A ladder of bounds on the lowest ¹A′, ³A′ and ³A″ levels of He₂H³⁺ (isosceles triangle with apex angle 120°, R = 0.8 bohr)

Two electrons move in the continuum around fixed nuclei: He(1) and H are each a distance R from He(2), at an angle of 120°, where R = 0.8. In atomic units Ĥ = h₁ + h₂ + 1/r₁₂, with h = −∇²/2 − 2/r_He(1) − 2/r_He(2) − 1/r_H. Energies omit the nuclear repulsion, 2/0.8 + 4/0.8 + 2/1.386 ≈ 8.943. The point group is Cs, with He(1) at (0.58, 0, 0), He(2) at (−0.20, −0.19, 0) and H at (−0.75, 0.38, 0). In each of the sectors ¹A′ (totally symmetric), ³A′ and ³A″ (transforming like z), the levels are E₀ ≤ E₁ ≤ …, with each multiplet counted once. Enclose E₀.

Bounds are rounded outwards (lower ones and ρ down, upper ones up). Percentage gaps come from the printed numbers.

The simplest bound unites the centres. With the hydrogen-like g_A = −∇²/2 − 5/r_A, h = (2/5)g_He(1) + (2/5)g_He(2) + (1/5)g_H, so dropping the repulsion and filling each g's shells gives at least −25 for singlets (1s²) and −15.625 for triplets (1s 2s). The states of h below −0.99 are counted by the eigenvalues above 1 of its Birman–Schwinger kernel. Expanding that in 1518 Sturmians, with a bound on the rest, shows that eigenvalue number 15 is at most 0.931, so there are only 14: 10×a′ + 4×a″. Gaussian orbitals |i⟩ approximate those, and 5×a′ + 2×a″ more allow for correlation. Bounds on their residuals prove h ≥ Σ eᵢ|i⟩⟨i| − 0.99(1 − P), where P projects on all 21. These are the main ones used below, with their radius about the centre of charge, their mean inverse distance from each kind of centre (which shows where they sit) and their e:

orbital | √⟨r²⟩ | ⟨1/r_He(1)⟩ | ⟨1/r_He(2)⟩ | ⟨1/r_H⟩ | e
1a′ | 0.698 | 1.74 | 2.08 | 1.09 | −5.876
2a′ | 1.05 | 1.59 | 1.30 | 1.18 | −3.572
3a′ | 1.31 | 0.87 | 1.06 | 1.00 | −2.677
1a″ | 1.39 | 0.86 | 0.92 | 0.75 | −2.488
4a′ | 1.9 | 0.70 | 0.83 | 0.62 | −2.114
5a′ | 2.1 | 0.70 | 0.63 | 0.69 | −1.556
2a″ | 2.2 | 0.56 | 0.55 | 0.56 | −1.398
3a″ | 2.4 | 0.49 | 0.51 | 0.48 | −1.305
4a″ | 3.1 | 0.43 | 0.46 | 0.40 | −1.197

¹A′ has 15·16/2 (a′⊗a′) + 6·7/2 (a″⊗a″) = 141 configurations. ³A′ has 15·14/2 (a′⊗a′) + 6·5/2 (a″⊗a″) = 120 configurations. ³A″ has 15·6 (a′⊗a″) = 90 configurations. Without repulsion a configuration has its bare energy, the sum of its e. A state with an electron outside P is only known to lie above −5.876 − 0.99 = −6.866, a ceiling on every bound from these orbitals. Bazley's projection restores part of the repulsion: by Cauchy–Schwarz, 1/r₁₂ is at least the operator that is (Q r₁₂ Q)⁻¹ on a set Q of configurations and 0 elsewhere, so that replacement lowers every level.

Alone in Q, a configuration is lifted by 1/⟨r₁₂⟩, which is less than its true ⟨1/r₁₂⟩, while the others stay at their bare energies. The lowest few are:

sector | configuration | bare | ⟨r₁₂⟩ | bare + 1/⟨r₁₂⟩ | ⟨1/r₁₂⟩
¹A′ | (1a′)² | −5.876 − 5.876 = −11.752 | 0.8886 | −10.63 | 1.48
¹A′ | 1a′ 2a′ | −5.876 − 3.572 = −9.448 | 0.9671 | −8.41 | 1.40
¹A′ | 1a′ 3a′ | −5.876 − 2.677 = −8.553 | 1.288 | −7.78 | 1.04
¹A′ | 1a′ 4a′ | −5.876 − 2.114 = −7.990 | 1.816 | −7.44 | 0.776
³A′ | 1a′ 2a′ | −5.876 − 3.572 = −9.448 | 1.328 | −8.69 | 0.873
³A′ | 1a′ 3a′ | −5.876 − 2.677 = −8.553 | 1.474 | −7.87 | 0.795
³A′ | 1a′ 4a′ | −5.876 − 2.114 = −7.990 | 1.865 | −7.45 | 0.626
³A′ | 1a′ 5a′ | −5.876 − 1.556 = −7.432 | 2.088 | −6.95 | 0.580
³A″ | 1a′ 1a″ | −5.876 − 2.488 = −8.364 | 1.514 | −7.70 | 0.776
³A″ | 1a′ 2a″ | −5.876 − 1.398 = −7.274 | 2.199 | −6.82 | 0.537
³A″ | 1a′ 3a″ | −5.876 − 1.305 = −7.181 | 2.360 | −6.76 | 0.496
³A″ | 1a′ 4a″ | −5.876 − 1.197 = −7.073 | 2.993 | −6.74 | 0.416

With Q made of all configurations of the lowest orbitals (14 s in all), each sector's first two levels are bounded as follows:

orbitals | size of Q in ¹A′ | E₀ ≥ | E₁ ≥ | size of Q in ³A′ | E₀ ≥ | E₁ ≥ | size of Q in ³A″ | E₀ ≥ | E₁ ≥
1 | 1 | −10.627 | −9.448 | 0 | −9.448 | −8.553 | 0 | −8.364 | −7.274
2 | 3 | −10.601 | −8.553 | 1 | −8.696 | −8.553 | 0 | −8.364 | −7.274
3 | 6 | −10.590 | −8.414 | 3 | −8.693 | −7.990 | 0 | −8.364 | −7.274
4 | 7 | −10.585 | −8.414 | 3 | −8.693 | −7.990 | 3 | −7.703 | −7.274
6 | 16 | −10.554 | −8.395 | 10 | −8.673 | −7.864 | 5 | −7.695 | −7.274
9 | 31 | −10.551 | −8.372 | 22 | −8.664 | −7.861 | 14 | −7.691 | −7.181
14 | 65 | −10.540 | −8.371 | 51 | −8.661 | −7.844 | 40 | −7.674 | ceiling
17 | 93 | −10.534 | −8.334 | 76 | −8.651 | −7.840 | 60 | −7.670 | ceiling
21 | 141 | −10.450 | −8.268 | 120 | −8.618 | −7.811 | 90 | −7.643 | ceiling

For a normalized ψ of K symmetrized correlated Gaussians, λ = ⟨Ĥ⟩ is an upper bound and r = (Ĥ − λ)ψ is the residual. If λ < ρ ≤ E₁, then (Ĥ − E₀)(Ĥ − ρ) ≥ 0, which gives Temple's E₀ ≥ λ − ‖r‖²/(ρ − λ). Even with half its kinetic energy, h is certified to stay above −8.2. So with T the electrons' kinetic energy and any s > 0, Ĥ + c ≥ (T + s)/2 for c = 16.4 + s/2. Dividing the product by Ĥ + c discounts the residual's short wavelengths, and gives the weighted bound E₀ ≥ λ − μ(ρ + c)/(ρ − λ) for a certified μ ≥ 2⟨r|(T + s)⁻¹|r⟩. Both norms are rounded up far enough to cover the rounding of λ.

¹A′ has ρ = −8.268, s = 5 and c = 18.9:

K | λ | ‖r‖² | μ | Temple's bound | weighted bound | seconds
4 | −10.254 | 12.3 | 0.225 | −16.45 | −11.459 | 0.3
8 | −10.328 | 8.80 | 0.0823 | −14.60 | −10.753 | 0.5
16 | −10.360 | 4.14 | 0.0208 | −12.34 | −10.466 | 1.0
32 | −10.3678 | 2.53 | 0.00428 | −11.58 | −10.3895 | 2.1
64 | −10.36936 | 1.06 | 0.000578 | −10.874 | −10.37229 | 4.9
128 | −10.369575 | 0.432 | 6.56×10⁻⁵ | −10.576 | −10.369907 | 14
256 | −10.3695963 | 0.162 | 8.09×10⁻⁶ | −10.4467 | −10.3696373 | 46

In the last row ρ − λ = 2.1015963, so the weighted bound subtracts 8.09×10⁻⁶·10.632/2.1015963 ≤ 0.0000410.

³A′ has ρ = −7.811, s = 5 and c = 18.9:

K | λ | ‖r‖² | μ | Temple's bound | weighted bound | seconds
4 | −8.407 | 11.6 | 0.303 | −27.9 | −14.045 | 0.2
8 | −8.532 | 8.40 | 0.126 | −20.2 | −10.470 | 0.4
16 | −8.583 | 4.99 | 0.0333 | −15.05 | −9.062 | 0.9
32 | −8.5968 | 2.83 | 0.00680 | −12.20 | −8.6928 | 2.0
64 | −8.5995 | 1.33 | 0.00112 | −10.29 | −8.6153 | 5.2
128 | −8.59999 | 0.576 | 0.000121 | −9.331 | −8.60170 | 14
256 | −8.600032 | 0.211 | 1.76×10⁻⁵ | −8.868 | −8.600280 | 41

In the last row ρ − λ = 0.789032, so the weighted bound subtracts 1.76×10⁻⁵·11.089/0.789032 ≤ 0.000248.

³A″ has ρ = −6.866, s = 5 and c = 18.9:

K | λ | ‖r‖² | μ | Temple's bound | weighted bound | seconds
4 | −7.537 | 7.06 | 0.158 | −18.1 | −10.371 | 0.3
8 | −7.598 | 4.79 | 0.0472 | −14.15 | −8.374 | 0.8
16 | −7.618 | 2.51 | 0.0120 | −10.96 | −7.811 | 1.7
32 | −7.6235 | 1.44 | 0.00235 | −9.53 | −7.6609 | 3.4
64 | −7.62444 | 0.755 | 0.000582 | −8.620 | −7.63368 | 7.6
128 | −7.62465 | 0.308 | 0.000107 | −8.031 | −7.62635 | 20
256 | −7.624688 | 0.127 | 2.80×10⁻⁵ | −7.793 | −7.625133 | 62

In the last row ρ − λ = 0.758688, so the weighted bound subtracts 2.80×10⁻⁵·12.034/0.758688 ≤ 0.000445.

Here are the lower bounds together. In brackets is each one's gap to the best upper bound, relative to the ionization energy (the ion's ground energy, from a separate trial function, less this level's upper bound: −5.874 + 10.369 = 4.495 for ¹A′, −5.874 + 8.600 = 2.726 for ³A′, −5.874 + 7.624 = 1.750 for ³A″).

method | ¹A′ | ³A′ | ³A″
united centres | −25 (325%) | −15.625 (258%) | −15.625 (457%)
bare | −11.752 (31%) | −9.448 (31%) | −8.364 (42%)
Bazley, one configuration | −10.627 (5.7%) | −8.696 (3.5%) | −7.704 (4.5%)
Bazley, 21 orbitals | −10.450 (1.8%) | −8.618 (0.66%) | −7.643 (1.0%)
Temple | −10.4467 (1.7%) | −8.868 (9.8%) | −7.793 (9.6%)
weighted | −10.3696373 (0.00091%) | −8.600280 (0.0091%) | −7.625133 (0.025%)
E₀ ∈ | [−10.3696373, −10.3695963] | [−8.600280, −8.600032] | [−7.625133, −7.624688]

³A′ − ¹A′ is in [1.7693163, 1.7696053], and the first row whose bound on ³A′ proves that order is "bare". ³A″ − ¹A′ is in [2.7444633, 2.7449493], and the first row whose bound on ³A″ proves that order is "bare". Adding at least 8.943 for the centres puts ¹A′ above −1.427, at least 2.573 above separated ground-state He⁺ + He⁺ + H⁺ (−2 − 2 = −4). Adding at least 8.943 for the centres puts ³A′ above 0.342, at least 4.342 above separated ground-state He⁺ + He⁺ + H⁺. The lowest triplet is ³A′, as the same methods give ³A″ ≥ −7.625133. The last trial functions have these means, which are not bounds (Σ runs over the electrons, and equivalent centres are averaged):

state | kinetic energy | r₁₂ | 1/r₁₂ | Σ1/r_He(1) | Σ1/r_He(2) | Σ1/r_H
¹A′ | 5.052 | 1.00 | 1.284 | 3.367 | 3.897 | 2.177
³A′ | 5.730 | 1.42 | 0.816 | 3.211 | 3.233 | 2.260
³A″ | 4.181 | 1.69 | 0.697 | 2.499 | 2.862 | 1.782